Chiral Rabi model with a Stark term: lowest level of a sector

A doublet (σz = ±1, σ₊ = σ₋† = |↑⟩⟨↓|) couples to untruncated oscillators a and b. In units of a's quantum,
H = a†a + b†b + σz − 0.25σz a†a + 0.6(aσ₊ + a†σ₋) + 0.6(b†σ₊ + bσ₋).
Enclose the lowest energy E among the states that H connects to |0,1,↓⟩ (no quanta in a, one in b).

Bounds, which may include a small safety margin, are rounded outwards (lower ones down, upper ones up). Gaps, misses and percentage errors come from the printed numbers.

aσ₊ annihilates |0,1,↓⟩, and b†σ₊ and a†σ₋ alternately generate |0,1,↓⟩, |0,2,↑⟩, |1,2,↓⟩, |1,3,↑⟩, |2,3,↓⟩, …. In this chain d(n) = ⟨n|H|n⟩ and β(n) = ⟨n−1|H|n⟩², counting sites from 0.
|j,j+1,↓⟩: d(2j) = j + (j+1) − 1 + 0.25j = 2.25j, β(2j) = 0.36j.
|j,j+2,↑⟩: d(2j+1) = j + (j+2) + 1 − 0.25j = 1.75j + 3, β(2j+1) = 0.36(j+2).
Thus d = 0, 3, 2.25, 4.75, 4.5, 6.5, 6.75, 8.25, … and β = 0, 0.72, 0.36, 1.08, 0.72, 1.44, 1.08, 1.8, ….

For any weight q > 0, a link can lower the energy by at most qψ(n)² + (β/q)ψ(n−1)², by a completed square. So H ≥ diag R, with R(n) = d(n) − q(n) − β(n+1)/q(n+1) and q(0) = 0. The weights q(2j) = 1.5j and q(2j+1) = 1.5(j+2) give
R(2j) = 2.25j − 1.5j − 0.24 = 0.75j − 0.24,
R(2j+1) = 1.75j + 3 − 1.5(j+2) − 0.24 = 0.25j − 0.24.
So R = −0.24, −0.24, 0.51, 0.01, 1.26, … and E ≥ R(0) = −0.24.

Now keep sites 0 to 3 exact. Beyond site 3, R(n) ≥ R(5) = 0.26 ≥ x = −0.2343, so there the pivots of H − x, eliminated inwards by p(n) = d(n) − x − β(n+1)/p(n+1), are at least q(n). From q(4) = 3, rounding down:
p(3): 4.9843 − 0.72/3 → 4.7443
p(2): 2.4843 − 1.08/4.7443 → 2.2566
p(1): 3.2343 − 0.36/2.2566 → 3.0747
p(0): 0.2343 − 0.72/3.0747 → 0.0001
All are positive, so E ≥ −0.2343. The state ψ = (200, −55, 15, −3) has Σψ² = 43259 and Σdψ² = 9075 + 506.25 + 42.75 = 9624, and the links subtract 2(11000√0.72 + 825√0.36 + 45√1.08) ≥ 19751.1, so ⟨H⟩ ≤ (9624 − 19751.1)/43259 ≤ −0.2341.

The coupling lowers the level by S = d(0) − E ≈ 0.234. Each row is a separate certificate, whose pivots keep more digits than the worked ones.
last site kept | lower (pivots) | upper (chain cut there) | gap/S | time
1 | −0.241 | −0.223 | 0.077 | 3 ms
2 | −0.2343 | −0.2331 | 0.0051 | 3 ms
3 | −0.234175 | −0.234119 | 2.4e-4 | 3 ms
4 | −0.2341553 | −0.2341534 | 8.1e-6 | 2 ms
5 | −0.234155144 | −0.234155079 | 2.8e-7 | 3 ms

The bound −0.24 misses by 2.5% of S, of which 65% is ⟨R⟩ − R(0) and 35% the dropped squares. Uncertified, ⟨a†a⟩ ≈ 0.00521, ⟨b†b⟩ ≈ 1.08 and ⟨σz⟩ ≈ −0.859.

Second-order perturbation theory about site 0 gives 0 − 0.72/3 ≈ −0.2400, which is too low by 2.5% of S. Fourth order adds (0.72/3²)(0.72/3 − 0.36/2.25) ≈ 0.0064, and the sum, −0.2336, is too high by 0.24% of S.

With the couplings scaled by λ, new round weights, and the miss and S taken from each row's upper bound:
λ | bound from the least R | E | its miss/S
0.25 | −0.0150000 | [−0.0149752, −0.0149751] | 0.17%
0.5 | −0.060000 | [−0.059610, −0.059609] | 0.66%
1.5 | −0.5400 | [−0.5133, −0.5132] | 5.2%
2 | −0.9200 | [−0.8857, −0.8856] | 3.9%
3 | −2.025 | [−1.881, −1.880] | 7.7%